Bound states of a network with five attractive vertices and four leads

The wires are AB, AD, BC, BE, CM, DG, EH, FL, GJ, HI, JK, JL, KM, LM of length 1; DF, IK of length 2. Half-infinite leads start at E, K and M (two of them). A continuous ψ has the energy ∫ψ′² + Σαψ(vertex)², with α = −1 at F; α = −1/2 at C, E, H and I; α = 0 at B, D and J; α = 1 at K and L; α = 2 at M; α = 3 at A and G. Count the levels λ = −κ² below the continuum, and bound them.

Bounds on λ and κ are rounded outwards (lower ones down, upper ones up), and for the supersolution κ coth κℓ is rounded down and κ/sinh κℓ up. Percentages and factors come from the printed bounds, and are rounded up.

For given vertex values, named after the vertices, the least energy is approached with ψ linear on the wires and nearly constant on the leads:

5A² + 3B² + 3C²/2 + 5D²/2 + 3E²/2 + F²/2 + 5G² + 3H²/2 + I² + 3J² + 7K²/2 + 4L² + 5M² − 2AB − 2AD − 2BC − 2BE − 2CM − DF − 2DG − 2EH − 2FL − 2GJ − 2HI − IK − 2JK − 2JL − 2KM − 2LM
= 5(A − B/5 − D/5)² + (3/2)(C − 2B/3 − 2M/3)² + (3/2)(E − 2B/3 − 2H/3)² + (1/2)(F − D − 2L)² + 5(G − D/5 − J/5)² + (5/6)(H − 4B/5 − 6I/5)² − (1/5)(I + 4B + 5K/2)² + (62/15)(B − 3D/62 + 15K/31 − 5M/31)² + (14/5)(J − D/14 − 5K/14 − 5L/14)² + (342/217)(D + 11K/684 − 155L/228 − 7M/342)² + (4685/1368)(K − 93L/937 − 926M/4685)² + (3301/3748)(L − 4082M/3301)² + (45299/16505)M².

With one negative square, there is exactly one negative level.

Cutting every wire at its midpoint lowers all levels, and forcing ψ = 0 at a vertex's neighbours raises the lowest. Either way, each attractive vertex is left at the centre of a star, whose κ solves one equation.

vertex | cut star | pinned star
C, H | κ[2 tanh(κ/2)] = 1/2, κ ≤ 0.723 | unbound: Σ1/ℓ = 2 ≥ 1/2
E | κ[1 + 2 tanh(κ/2)] = 1/2, κ ≤ 0.367 | unbound: Σ1/ℓ = 2 ≥ 1/2
F | κ[tanh(κ/2) + tanh(κ)] = 1, κ ≤ 0.888 | unbound: Σ1/ℓ = 3/2 ≥ 1
I | κ[tanh(κ/2) + tanh(κ)] = 1/2, κ ≤ 0.602 | unbound: Σ1/ℓ = 3/2 ≥ 1/2

So λ₁ ≥ −0.789. No pinned star binds, though the network does.

For given vertex values, the least energy plus κ²∫ψ² is a quadratic form. Its matrix Q has the diagonal α + κ×(leads) + Σκ coth κℓ and the off-diagonals −κ/sinh κℓ. At κ = 0.36, (κ coth κℓ, κ/sinh κℓ) is (1.042, 0.979) for ℓ = 1; (0.583, 0.460) for ℓ = 2. Rounded down and applied to (5, 17, 14, 6, 35, 14, 3, 52, 49, 6, 9, 6, 5), Q gives

A: 5.084×5 − 0.979×(17 + 6) = 2.903
B: 3.126×17 − 0.979×(5 + 14 + 35) = 0.276
C: 1.584×14 − 0.979×(17 + 5) = 0.638
D: 2.667×6 − 0.979×(5 + 3) − 0.460×14 = 1.73
E: 1.944×35 − 0.979×(17 + 52) = 0.489
F: 0.625×14 − 0.460×6 − 0.979×6 = 0.116
G: 5.084×3 − 0.979×(6 + 6) = 3.504
H: 1.584×52 − 0.979×(35 + 49) = 0.132
I: 1.125×49 − 0.979×52 − 0.460×9 = 0.077
J: 3.126×6 − 0.979×(3 + 9 + 6) = 1.134
K: 4.027×9 − 0.460×49 − 0.979×(6 + 5) = 2.934
L: 4.126×6 − 0.979×(14 + 6 + 5) = 0.281
M: 5.846×5 − 0.979×(14 + 9 + 6) = 0.839

Such a positive vector with no negative row (a supersolution) makes Q positive semidefinite, so λ₁ ≥ −0.1296. In general Q has one negative pivot for each level below −κ². Take the pivots from A to M.

At κ = 0.344 they are 5.08, 2.93, 1.25, 2.45, 1.51, 0.528, 4.62, 0.939, 0.092, 2.91, 1.32, 1.72, 0.214, and at 0.343 the negative one is M's −0.15, so −0.11834 ≤ λ₁ ≤ −0.11764.

Against that upper bound, κ² of the deepest cut star overstates the binding energy by at most a factor of 6.8, and the supersolution, with κ set just above the numerical ground state's, overstates it by at most 11%.

With R the inverse of the zero-energy form's matrix, changing one α by −1/Rᵥᵥ makes that form singular, and a level passes through zero.

vertex | α | Rᵥᵥ | the count becomes
A | 3 | 0.272368 | 2 for α < about −0.672
B | 0 | 0.3131 | 2 for α < about −3.19
C | −1/2 | 0.9832 | 2 for α < about −1.52
D | 0 | 1.424 | 2 for α < about −0.702
E | −1/2 | −0.4866 | 0 for α ≥ about 1.56
F | −1 | 14.82 | 2 for α < about −1.07
G | 3 | 0.33329654 | 2 for α < about −0.000331
H | −1/2 | −574/467 | 0 for α ≥ 90/287 ≈ 0.314
I | −1/2 | −0.6151 | 0 for α ≥ about 1.13
J | 0 | 0.7570 | 2 for α < about −1.32
K | 1 | 0.3406 | 2 for α < about −1.94
L | 1 | 1.693 | 2 for α < about 0.409
M | 2 | 0.36436 | 2 for α < about −0.745